Relaxation rate of a kinetically constrained spin chain

In equilibrium the sites of an infinite chain independently hold 0 or 1, with probabilities 1/4 and 3/4. Site i is redrawn at rate 1 in the surroundings 0·00, 0·01, 0·11, 1·01, 1·10, 1·11 (the dot is site i), and is frozen otherwise. Bound the generator's gap Δ.

All bounds are rounded outwards (lower ones down, upper ones up). The percentage width comes from the printed bounds, as does the percentage after “at least”, which is rounded down.

Minus the generator is H = Σhᵢ, where hᵢ = g(1 − average over site i), and the rate g depends on the context, which is written with a dot for that site. A site with 11 on its right is always mobile, so that string can spread to free any site, and only constants are invariant.

On 2 free sites (in parentheses) between fixed ones, the nonzero blocks of H are
0(00,01,10)00: [[6,−3,−3], [−1,1,0], [−1,0,1]]/4, eigenvalues 0, 1/4, 7/4
0(00,01,10,11)01: [[6,−3,−3,0], [−1,1,0,0], [−1,0,4,−3], [0,0,−1,1]]/4, characteristic polynomial x(x − 1)(4x² − 8x + 1), eigenvalues 0, (2 − √3)/2, 1, (2 + √3)/2
0(00,01,10,11)10 (and 2 more with this spectrum): [[3,0,−3,0], [0,3,0,−3], [−1,0,4,−3], [0,−1,−1,2]]/4, eigenvalues 0, 1/2, 1, 3/2
0(00,01,10,11)11 (and 1 more with this spectrum): [[6,−3,−3,0], [−1,4,0,−3], [−1,0,4,−3], [0,−1,−1,2]]/4, eigenvalues 0, 1 (×2), 2
1(00,01,11)00: [[3,−3,0], [−1,4,−3], [0,−1,1]]/4, characteristic polynomial x(16x² − 32x + 13), eigenvalues 0, (4 − √3)/4, (4 + √3)/4

On 3 free sites, the slowest blocks of H are
0(000,001,010,011,100,101,111)00: [[9,−3,−3,0,−3,0,0], [−1,4,0,0,0,−3,0], [−1,0,1,0,0,0,0], [0,0,0,3,0,0,−3], [−1,0,0,0,4,−3,0], [0,−1,0,0,−1,5,−3], [0,0,0,−1,0,−1,2]]/4, characteristic polynomial x(x − 1)(512x⁵ − 3072x⁴ + 6368x³ − 5472x² + 1820x − 165), eigenvalues 0, 0.142, 0.488, 1, 1.03, …
1(000,001,010,011,100,101,110,111)00: [[6,−3,−3,0,0,0,0,0], [−1,4,0,0,0,−3,0,0], [−1,0,4,0,0,0,−3,0], [0,0,0,3,0,0,0,−3], [0,0,0,0,3,−3,0,0], [0,−1,0,0,−1,5,0,−3], [0,0,−1,0,0,0,1,0], [0,0,0,−1,0,−1,0,2]]/4, characteristic polynomial x(x − 1)(256x⁶ − 1536x⁵ + 3472x⁴ − 3672x³ + 1822x² − 354x + 9), eigenvalues 0, 0.0297, 0.444, 0.703, 1, …

A short certificate, checked exactly, is M = 0.37{h₁,h₂} + 0.45{h₂,h₃} + 0.18{h₃,h₄} + 0.6{h₁,h₃} + 0.4{h₂,h₄} + {h₁,h₄} + ΣᵢΣ_P aᵢ(P) Pᵢ ≥ 0, where h = ΣP, with one projector P for each context:
context | a₁, a₂, a₃, a₄ | 1 − Σa
0·00 | −0.1, −0.2, 0.45, 0.49 | 0.36
0·01 | 0.1, 0.34, 0.13, 0.07 | 0.36
0·11 | 0.7, −0.05, 0, −0.01 | 0.36
1·01 | 0.17, 0.33, 0.12, 0.02 | 0.36
1·10 | −0.2, 0.33, 0.43, 0.08 | 0.36
1·11 | 0.38, 0.15, 0.1, 0.01 | 0.36
The anticommutators have total weight 1 at each distance up to 3, as in H², and farther terms commute and have products ≥ 0. So the translates of M add up to at most H² − 0.36H, and Δ ≥ 0.36.

Upper bounds. A test function Σₓe^(ikx)uₓ gives Δ ≤ f/S, its Dirichlet form over its variance, per site. Below, [w] is 1 where the string w occurs and 0 elsewhere. For u = [0] at k = 0, f sums probability × rate × |change|² over one direction of each move that contributes: 0(1→0)0 3/64 × 1/4 × 1; 0(1→0)11 27/256 × 1/4 × 1; 1(1→0)01 27/256 × 1/4 × 1; 1(1→0)1 27/64 × 1/4 × 1. S is the Fourier sum of the covariances at all distances, and both come from unrounded values. The best few distinct bounds from each length of string, with k the best multiple of π/2 or π/3 for each u:
u | mean | covariance at distance 0, 1, … | k | S | f | Δ ≤
[0] | 1/4 | 3/16 | 0 | 3/16 | 87/512 | 29/32
[01] | 3/16 | 39/256, −9/256 | π | 57/256 | 57/256 | 1
[11] | 9/16 | 63/256, 27/256 | 0 | 117/256 | 243/512 | 27/26
[101] | 9/64 | 495/4096, −81/4096, 27/4096 | π | 711/4096 | 747/4096 | 83/79
[111] | 27/64 | 999/4096, 567/4096, 243/4096 | 0 | 2619/4096 | 3051/4096 | 113/97
[1111] | 81/256 | 0.216, 0.137, 0.0779, 0.0334 | 0 | 46737/65536 | 29889/32768 | 738/577
[11111] | 243/1024 | 0.181, 0.122, 0.0772, 0.0438, … | 0 | 0.704 | 0.987 | 1.41
[111111] | 729/4096 | 0.146, 0.102, 0.0684, 0.0434, … | 0 | 0.644 | 0.988 | 1.54
Optimizing u on 2, 3, 7, 9 sites (2, 4, 64, 256 parameters, 0.5 s) gives Δ ≤ 0.895, 0.795, 0.73980, 0.73955 at k = 0, π, π, π.

Lower bounds. Let εₘ be the least nonzero level of m consecutive terms with the worst fixed boundary. Terms more than 2 apart commute, so their products are ≥ 0, and ‖h‖ ≤ 1. Squaring the block and adding its translates, as Knabe did, then gives Δ ≥ (mεₘ − 2²)/(m − 2), which no length below makes positive. More flexibly, a semidefinite program makes Σᵢⱼhᵢhⱼ/(m − |i − j|) − γΣhᵢ/m + Y⊗1 − 1⊗Y ≥ 0 on the block, where Y acts on the excited states of m − 1 terms, within each class of strings that they connect. Over all translates Y cancels and only distant products are missing, so H² ≥ γH and Δ ≥ γ.
m | largest matrix | εₘ ≥ | that boundary | unknowns in Y | γ | seconds
3 | 8 | 0.0296 | 1…00 | 42 | 0.136 | 0.06
4 | 16 | 0.0304 | 1…00 | 217 | 0.665 | 0.08
5 | 32 | 0.0305 | 1…00 | 960 | 0.7365 | 0.6
6 | 64 | 0.0306 | 1…00 | 3968 | 0.73904 | 12
7 | 128 | 0.0306 | 1…00 | – | not run | 0.07
8 | 256 | 0.0306 | 1…00 | – | not run | 0.3

What mattered at m = 5. Each version of that inequality is limited by a worst block state (uncertified), whose products at distance 0, 1, … add up to about the best γ, in units of its energy. With Y = 0 it has <1, 4, 28, 38, 30% of its energy on successive terms, whereas Y forces equal shares.
version | % of its energy in the leading contexts | products by distance | γ
Y = 0 | 0·00: 69, 1·01: 16, 1·10: 12, 0·01: 2, the rest: 1 | 1.000, −1.023, −0.250, 0.016, 0.002 | none
no products beyond distance 2 | 1·01: 29, 1·10: 26, 0·01: 24, 0·00: 9, the rest: 12 | 1.000, −0.343, −0.131 | 0.525
full | 1·11: 25, 1·01: 22, 1·10: 18, 0·11: 15, the rest: 20 | 1.000, −0.122, −0.187, 0.039, 0.006 | 0.7365

So 0.73904 ≤ Δ ≤ 0.73955, a width of 0.069% of the upper bound. The level ε₈ ≤ 0.0307, with ≈0, ≈0, ≈0, <1, 4, 24, 41, 31% of its energy on successive terms, lies at least 95% below Δ: the ends put it inside the bulk gap.